Two proposed lower bounds for one electron and charges 5 and 3/2 at R = 0.36

In atomic units and in the continuum, h = −∇²/2 − 5/r₁ − 3/(2r₂), with the centres fixed 0.36 apart. E is its lowest level.
Test these claims.
(a) The first atom has at least −25/2, and by Newton's theorem its cloud feels at most (3/2)/0.36 from the other centre, so E ≥ −25/2 − (3/2)/0.36.
(b) Each centre binds the electron by at most its own 1s energy, so E ≥ −25/2 − 9/8.

Final and intermediate bounds are rounded outwards (lower ones down, upper ones up) unless marked otherwise, with their coefficients and those of P rounded in the safe direction. The gap comes from the printed bounds.

1. A bound that holds. Put ξ = (r₁ + r₂)/0.36, η = (r₂ − r₁)/0.36, x = (1 − η)/2 and ψ = (ξ + c)^σ·e^(βη − pξ)P(x), with σ = 2.34/(2p) − 1. Then hψ/ψ + 2p²/0.36² = (GP/P − f)/(2r₁r₂), where y = 1/(ξ + c),
f = σ[2pc + σ + 1 − 2(p(c² − 1) + cσ)y + (σ − 1)(c² − 1)y²] and GP = x(1 − x)(4(p² − β²)P + 4βP′ − P″) + (1 − 2x)((2β − 1.26)P − P′).
By Barta's inequality, P > 0 and GP ≥ P·max f prove that h is at least −2p²/R², with R the distance between the centres. P comes from the power series, and a polynomial is nonnegative on [0, 1] if its coefficients' running sums are.
At p = 1.05, σ = 2.34/2.1 − 1 ≈ 0.11429, and c = 0.96 gives f ≤ 0.358 − 0.006y + 0.008y² ≤ 0.358 for 0 < y ≤ 1/1.96.
With β = 0.6, P = 1 − 0.42x + 0.35x² + 0.04x³ has GP − 0.358P = 0.002 + 0.01756x + 0.0139x² + 1.40018x³ − 1.2039x⁴ − 0.1188x⁵, with running sums 0.002, 0.01956, 0.03346, 1.43364, 0.22974, 0.11094.
So E ≥ −2·1.05²/0.36² = −1225/72 ≥ −17.014.

2. A trial state. Take e^(−ξ)Y with Y = 1 + 0.75η + 0.4η². The volume element is (ξ² − η²)dξ dη. So for charges Z₁ and Z₂ and a decay rate w in ξ, ⟨h⟩ = 2⟨w²(ξ² − 1) + (1 − η²)Y′²/Y² − R(Z₁ + Z₂)ξ − R(Z₁ − Z₂)η⟩/(R²⟨ξ² − η²⟩), with separate averages over ξ and η. The weight e^(−2ξ) on ξ > 1 gives ⟨ξ⟩ = 3/2 and ⟨ξ²⟩ = 5/2. Also
Y² = 1 + 1.5η + 1.3625η² + 0.6η³ + 0.16η⁴ and (1 − η²)Y′² = 0.5625 + 1.2η + 0.0775η² − 1.2η³ − 0.64η⁴.
The weight Y² has mean 8917/6000 on |η| < 1, and gives ⟨η⟩ = 3720/8917, ⟨η²⟩ = 26405/62419 and ⟨(1 − η²)Y′²/Y²⟩ = 2762/8917. So
⟨h⟩ ≈ 2(1²·1.5 + 0.309745 − 2.34·1.5 − 1.26·0.417181)/(0.36²(2.5 − 0.423028)), and ⟨h⟩ ≤ −16.538.

3. The claims.
(a) comes to about −16.667, which the bounds here don't decide. The argument fails. Newton's theorem needs a spherical cloud, and the electron can move towards the other centre.
(b) comes to −13.625, and is false: the trial state lies at least 2.913 below it. Each 1s energy uses the whole kinetic energy, and h has it only once.

Result: −17.014 ≤ E ≤ −16.538. The gap is 2.9% of the trial state's total binding, 16.538.